From DQ towards DQG, one inequality at a time: BNSi with Si–N at 1.9 Å, (8e, 7o)

The model geometry is linear, with these bond lengths in Å: B–N 1.37; Si–N 1.59. From there Si–N is set to 1.9 Å, the pieces moving rigidly. H is the Coulomb Hamiltonian of 8 electrons in the 7 natural orbitals of a ¹A₁ CASSCF/cc-pVDZ solution, with 9 inner orbitals (6 a₁, 2 b₁, 1 b₂) kept full. This finite model is defined by its integrals in double precision, and its lower bounds say nothing about the continuum.

Orbitals (C2v labels; main atomic weights):
1 (a₁): σ(B–N); N 2s 51%, B 2p 35%
2 (a₁): σ(Si–N); N 2p 41%, Si 3s 38%
3 (a₁): σ on Si; Si 3s 52%, Si 3p 31%
4 (b₂): π(B–N, Si–N); N 2p 62%, Si 3p 28%
5 (b₂): π*(Si–N); Si 3p 64%, N 2p 32%
6 (b₁): Si 3pπ
7 (a₁): σ*(Si–N); Si 3p 54%, N 2p 19%

The determinant Φ with occupations |2222000⟩ lies at −367.9307 hartree. E is H's lowest singlet eigenvalue, in millihartree (mEh) from there, and −E will be called the correlation energy. Starting from the DQ lower bound, how much does each short violated inequality of type G buy?

Energy bounds are rounded outwards (lower ones down, upper ones up). The gaps and percentages that follow come from the printed numbers.

⟨H⟩ is linear in the one- and two-electron density matrices (the moments), so its minimum under conditions that every state obeys is a lower bound, here certified in interval arithmetic. The minimizing moments are called the optimum. With annihilators a, occupations n = a†a and their total N, ⟨B†B⟩ ≥ 0 for any linear combination B of monomials aa (D), a†a† (Q) or a†a (G). The moments are spin-invariant, and obey the sum rules ⟨X(N − 8)⟩ = ⟨XS_z⟩ = 0 for X = 1 or a†a.

Full CI (152 ¹A₁ functions) gives a state Ψ with the leading weights |2222000⟩ 0.912, |2220200⟩ 0.034, |2202020⟩ 0.019, |2121101⟩ 0.010, |2211101⟩ 0.0073, |2112020⟩ 0.0039 and occupations 1.999, 1.972, 1.939, 1.909, 0.094, 0.050, 0.037. Ψ proves E ≤ −85.79 and is numerically exact, so a lower bound's gap to that is its own slack. DQ gives E ≥ −290.4, a gap of 239% of the correlation energy, and DQG gives E ≥ −93.05 (8.5%, in 0.2 s). Each step below finds a few monomials that expose a violation in the last optimum, imposes the condition on all their combinations (a small block of its matrix), and minimizes again. Progress is given as a share of the way from DQ to DQG. Moments are uncertified, and those of the DQ optimum include the occupations 1.874, 1.755, 1.653, 1.681, 0.373, 0.412, 0.251.

Step 1. The optimum violates G on orbitals 3 [σ on Si], 4 [π(B–N, Si–N)], 5 [π*(Si–N)] and 7 [σ*(Si–N)]. Take B₁ = a†₅↑a₄↑, B₂ = a†₄↓a₅↓ and B₃ = a†₃↑a₇↑.
rounded mean of | Ψ | DQ
B₁†B₁ = n₄↑(1−n₅↑) = n₄↑ − n₄↑n₅↑ | 0.952 | 0.814
B₂†B₂ = (1−n₄↓)n₅↓ = n₅↓ − n₄↓n₅↓ | 0.044 | 0.159
B₃†B₃ = (1−n₃↑)n₇↑ = n₇↑ − n₃↑n₇↑ | 0.007 | 0.120
B₁†B₂ = a†₄↑a₅↑a†₄↓a₅↓ = a†₄↑a†₄↓a₅↓a₅↑ | −0.182 | −0.392
B₁†B₃ = a†₄↑a₅↑a†₃↑a₇↑ = −a†₃↑a†₄↑a₇↑a₅↑ | −0.039 | −0.335
B₂†B₃ = a†₅↓a₄↓a†₃↑a₇↑ = −a†₃↑a†₅↓a₇↑a₄↓ | 0.010 | −0.020
For B = B₁ + B₂ + B₃, the last column gives ⟨B†B⟩ = 0.814 + 0.159 + 0.120 − 2×0.392 − 2×0.335 − 2×0.020 = −0.401, against 0.581 in Ψ. Then E ≥ −282.3, up by 8.1, and 4.1% of the way.

Step 2. The optimum violates G on orbitals 4 [π(B–N, Si–N)], 5 [π*(Si–N)] and 6 [Si 3pπ]. Take B₁ = a†₅↑a₆↓ and B₂ = a†₄↑a₆↓.
rounded mean of | Ψ | after step 1
B₁†B₁ = (1−n₅↑)n₆↓ = n₆↓ − n₅↑n₆↓ | 0.024 | 0.187
B₂†B₂ = (1−n₄↑)n₆↓ = n₆↓ − n₄↑n₆↓ | 0.001 | 0.028
B₁†B₂ = −n₆↓a†₄↑a₅↑ | 0.000 | −0.140
In the last column the cross term's size exceeds the Cauchy–Schwarz limit √(0.187×0.028) = 0.072. For B = B₁ + B₂, ⟨B†B⟩ = 0.187 + 0.028 − 2×0.140 = −0.065, against 0.025 in Ψ. Then E ≥ −282.0, up by 0.3, and 4.3% of the way.

Step 3. The optimum violates G on orbitals 2 [σ(Si–N)], 5 [π*(Si–N)] and 7 [σ*(Si–N)]. Take B₁ = a†₂↑a₅↑ and B₂ = a†₇↑a₅↑.
rounded mean of | Ψ | after step 2
B₁†B₁ = (1−n₂↑)n₅↑ = n₅↑ − n₂↑n₅↑ | 0.003 | 0.072
B₂†B₂ = n₅↑(1−n₇↑) = n₅↑ − n₅↑n₇↑ | 0.043 | 0.017
B₁†B₂ = −n₅↑a†₇↑a₂↑ | −0.002 | 0.081
In the last column the cross term's size exceeds the Cauchy–Schwarz limit √(0.072×0.017) = 0.035. For B = B₁ − B₂, ⟨B†B⟩ = 0.072 + 0.017 − 2×0.081 = −0.073, against 0.050 in Ψ. Then E ≥ −280.8, up by 1.2, and 4.9% of the way.

Step 4. The optimum violates G on orbitals 4 [π(B–N, Si–N)], 5 [π*(Si–N)] and 7 [σ*(Si–N)]. Take B₁ = a†₄↑a₇↑ and B₂ = a†₅↑a₇↑.
rounded mean of | Ψ | after step 3
B₁†B₁ = (1−n₄↑)n₇↑ = n₇↑ − n₄↑n₇↑ | 0.005 | 0.087
B₂†B₂ = (1−n₅↑)n₇↑ = n₇↑ − n₅↑n₇↑ | 0.014 | −0.008
B₁†B₂ = −n₇↑a†₅↑a₄↑ | −0.001 | 0.062
The last column's −0.008 for B₂ is already impossible, and the cross term makes it worse. For B = B₁ − 2B₂, ⟨B†B⟩ = 0.087 − 4×0.008 − 4×0.062 = −0.193, against 0.065 in Ψ. Then E ≥ −279.0, up by 1.8, and 5.8% of the way.

Step 5. The optimum violates G on orbitals 2 [σ(Si–N)], 4 [π(B–N, Si–N)], 5 [π*(Si–N)] and 7 [σ*(Si–N)]. Take B₁ = a†₂↑a₄↑, B₂ = a†₇↑a₅↑ and B₃ = a†₂↑a₅↑.
rounded mean of | Ψ | after step 4
B₁†B₁ = (1−n₂↑)n₄↑ = n₄↑ − n₂↑n₄↑ | 0.012 | 0.093
B₂†B₂ = n₅↑(1−n₇↑) = n₅↑ − n₅↑n₇↑ | 0.043 | 0.059
B₃†B₃ = (1−n₂↑)n₅↑ = n₅↑ − n₂↑n₅↑ | 0.003 | 0.049
B₁†B₂ = a†₄↑a₂↑a†₇↑a₅↑ = a†₄↑a†₇↑a₅↑a₂↑ | −0.016 | −0.070
B₁†B₃ = (1 − n₂↑)a†₄↑a₅↑ | 0.001 | 0.057
B₂†B₃ = −n₅↑a†₂↑a₇↑ | −0.002 | 0.053
For B = B₁ + B₂ − B₃, the last column gives ⟨B†B⟩ = 0.093 + 0.059 + 0.049 − 2×0.070 − 2×0.057 − 2×0.053 = −0.159, against 0.028 in Ψ. Then E ≥ −276.1, up by 2.9, and 7.2% of the way.

Step 6. The optimum violates G on orbitals 2 [σ(Si–N)], 3 [σ on Si] and 6 [Si 3pπ]. Take B₁ = a†₆↑a₆↓, B₂ = a†₃↑a₂↓ and B₃ = a†₂↑a₃↓.
rounded mean of | Ψ | after step 5
B₁†B₁ = (1−n₆↑)n₆↓ = n₆↓ − n₆↑n₆↓ | 0.000 | 0.229
B₂†B₂ = n₂↓(1−n₃↑) = n₂↓ − n₂↓n₃↑ | 0.027 | 0.078
B₃†B₃ = (1−n₂↑)n₃↓ = n₃↓ − n₂↑n₃↓ | 0.010 | 0.015
B₁†B₂ = a†₆↓a₆↑a†₃↑a₂↓ = a†₃↑a†₆↓a₆↑a₂↓ | 0.000 | −0.063
B₁†B₃ = a†₆↓a₆↑a†₂↑a₃↓ = a†₂↑a†₆↓a₆↑a₃↓ | 0.000 | −0.063
B₂†B₃ = a†₂↓a₃↑a†₂↑a₃↓ = −a†₂↑a†₂↓a₃↓a₃↑ | −0.005 | −0.044
For B = B₁ + B₂ + 2B₃, the last column gives ⟨B†B⟩ = 0.229 + 0.078 + 4×0.015 − 2×0.063 − 4×0.063 − 4×0.044 = −0.187, against 0.047 in Ψ. Then E ≥ −275.4, up by 0.7, and 7.6% of the way.

Step 7. The optimum violates G on orbitals 4 [π(B–N, Si–N)] and 5 [π*(Si–N)]. Take B₁ = a†₄↑a₄↓ and B₂ = a†₅↑a₅↓.
rounded mean of | Ψ | after step 6
B₁†B₁ = (1−n₄↑)n₄↓ = n₄↓ − n₄↑n₄↓ | 0.009 | 0.063
B₂†B₂ = (1−n₅↑)n₅↓ = n₅↓ − n₅↑n₅↓ | 0.009 | −0.005
B₁†B₂ = a†₄↓a₄↑a†₅↑a₅↓ = a†₄↓a†₅↑a₅↓a₄↑ | −0.008 | −0.035
The last column's −0.005 for B₂ is already impossible, and the cross term makes it worse. For B = B₁ + 2B₂, ⟨B†B⟩ = 0.063 − 4×0.005 − 4×0.035 = −0.097, against 0.013 in Ψ. Then E ≥ −275.0, up by 0.4, and 7.8% of the way.

Step 8. The optimum violates G on orbitals 2 [σ(Si–N)], 3 [σ on Si], 5 [π*(Si–N)] and 7 [σ*(Si–N)]. Take B₁ = a†₃↑a₅↑, B₂ = a†₂↑a₅↑ and B₃ = a†₅↓a₇↓.
rounded mean of | Ψ | after step 7
B₁†B₁ = (1−n₃↑)n₅↑ = n₅↑ − n₃↑n₅↑ | 0.004 | 0.116
B₂†B₂ = (1−n₂↑)n₅↑ = n₅↑ − n₂↑n₅↑ | 0.003 | 0.071
B₃†B₃ = (1−n₅↓)n₇↓ = n₇↓ − n₅↓n₇↓ | 0.014 | 0.009
B₁†B₂ = −n₅↑a†₂↑a₃↑ | 0.001 | 0.079
B₁†B₃ = a†₅↑a₃↑a†₅↓a₇↓ = a†₅↑a†₅↓a₇↓a₃↑ | 0.000 | −0.049
B₂†B₃ = a†₅↑a₂↑a†₅↓a₇↓ = a†₅↑a†₅↓a₇↓a₂↑ | 0.000 | 0.023
For B = B₁ − B₂ + B₃, the last column gives ⟨B†B⟩ = 0.116 + 0.071 + 0.009 − 2×0.079 − 2×0.049 − 2×0.023 = −0.106, against 0.019 in Ψ. Then E ≥ −273.9, up by 1.1, and 8.4% of the way.

Step 9. The optimum violates G on orbitals 3 [σ on Si], 4 [π(B–N, Si–N)], 5 [π*(Si–N)] and 7 [σ*(Si–N)]. Take B₁ = a†₅↓a₄↓, B₂ = a†₄↑a₅↑ and B₃ = a†₃↑a₇↑.
rounded mean of | Ψ | after step 8
B₁†B₁ = n₄↓(1−n₅↓) = n₄↓ − n₄↓n₅↓ | 0.952 | 0.815
B₂†B₂ = (1−n₄↑)n₅↑ = n₅↑ − n₄↑n₅↑ | 0.044 | 0.178
B₃†B₃ = (1−n₃↑)n₇↑ = n₇↑ − n₃↑n₇↑ | 0.007 | 0.132
B₁†B₂ = a†₄↓a₅↓a†₄↑a₅↑ = a†₄↑a†₄↓a₅↓a₅↑ | −0.182 | −0.237
B₁†B₃ = a†₄↓a₅↓a†₃↑a₇↑ = −a†₃↑a†₄↓a₇↑a₅↓ | −0.045 | −0.247
B₂†B₃ = a†₅↑a₄↑a†₃↑a₇↑ = −a†₃↑a†₅↑a₇↑a₄↑ | 0.012 | −0.040
For B = B₁ + 2B₂ + 2B₃, the last column gives ⟨B†B⟩ = 0.815 + 4×0.178 + 4×0.132 − 4×0.237 − 4×0.247 − 8×0.040 = −0.201, against 0.344 in Ψ. Then E ≥ −273.1, up by 0.8, and 8.8% of the way.

Step 10. The optimum violates G on orbitals 3 [σ on Si], 4 [π(B–N, Si–N)], 5 [π*(Si–N)], 6 [Si 3pπ] and 7 [σ*(Si–N)]. Take B₁ = a†₅↑a₄↑, B₂ = n₆↓ and B₃ = a†₃↑a₇↑.
rounded mean of | Ψ | after step 9
B₁†B₁ = n₄↑(1−n₅↑) = n₄↑ − n₄↑n₅↑ | 0.952 | 0.823
B₂†B₂ = n₆↓ | 0.025 | 0.277
B₃†B₃ = (1−n₃↑)n₇↑ = n₇↑ − n₃↑n₇↑ | 0.007 | 0.134
B₁†B₂ = n₆↓a†₄↑a₅↑ | 0.000 | 0.125
B₁†B₃ = a†₄↑a₅↑a†₃↑a₇↑ = −a†₃↑a†₄↑a₇↑a₅↑ | −0.039 | −0.247
B₂†B₃ = n₆↓a†₃↑a₇↑ | 0.000 | 0.130
For B = B₁ − B₂ + 2B₃, the last column gives ⟨B†B⟩ = 0.823 + 0.277 + 4×0.134 − 2×0.125 − 4×0.247 − 4×0.130 = −0.122, against 0.849 in Ψ. Then E ≥ −271.8, up by 1.3, and 9.4% of the way.

Some later steps, taken in the same way:
step | type | the block's lowest eigenvalue | E ≥ | of the way | gap over −E
15 | G | −0.0092 | −270.4 | 10% | 215%
20 | G | −0.0062 | −269.2 | 11% | 214%
30 | G | −0.0040 | −268.4 | 11% | 213%
40 | G | −0.00058 | −268.2 | 11% | 213%

At step 10, withdrawing the block of step 1, 2, 3, 4, 5, 6, 7, 8, 9 or 10 would cost 0.4, 0.7, under 0.1, 0.1, 2.7, 0.9, 0.9, 1.8, 1.8 or 1.3 mEh. After step 40, the whole matrix still has an eigenvalue of −0.71 in G.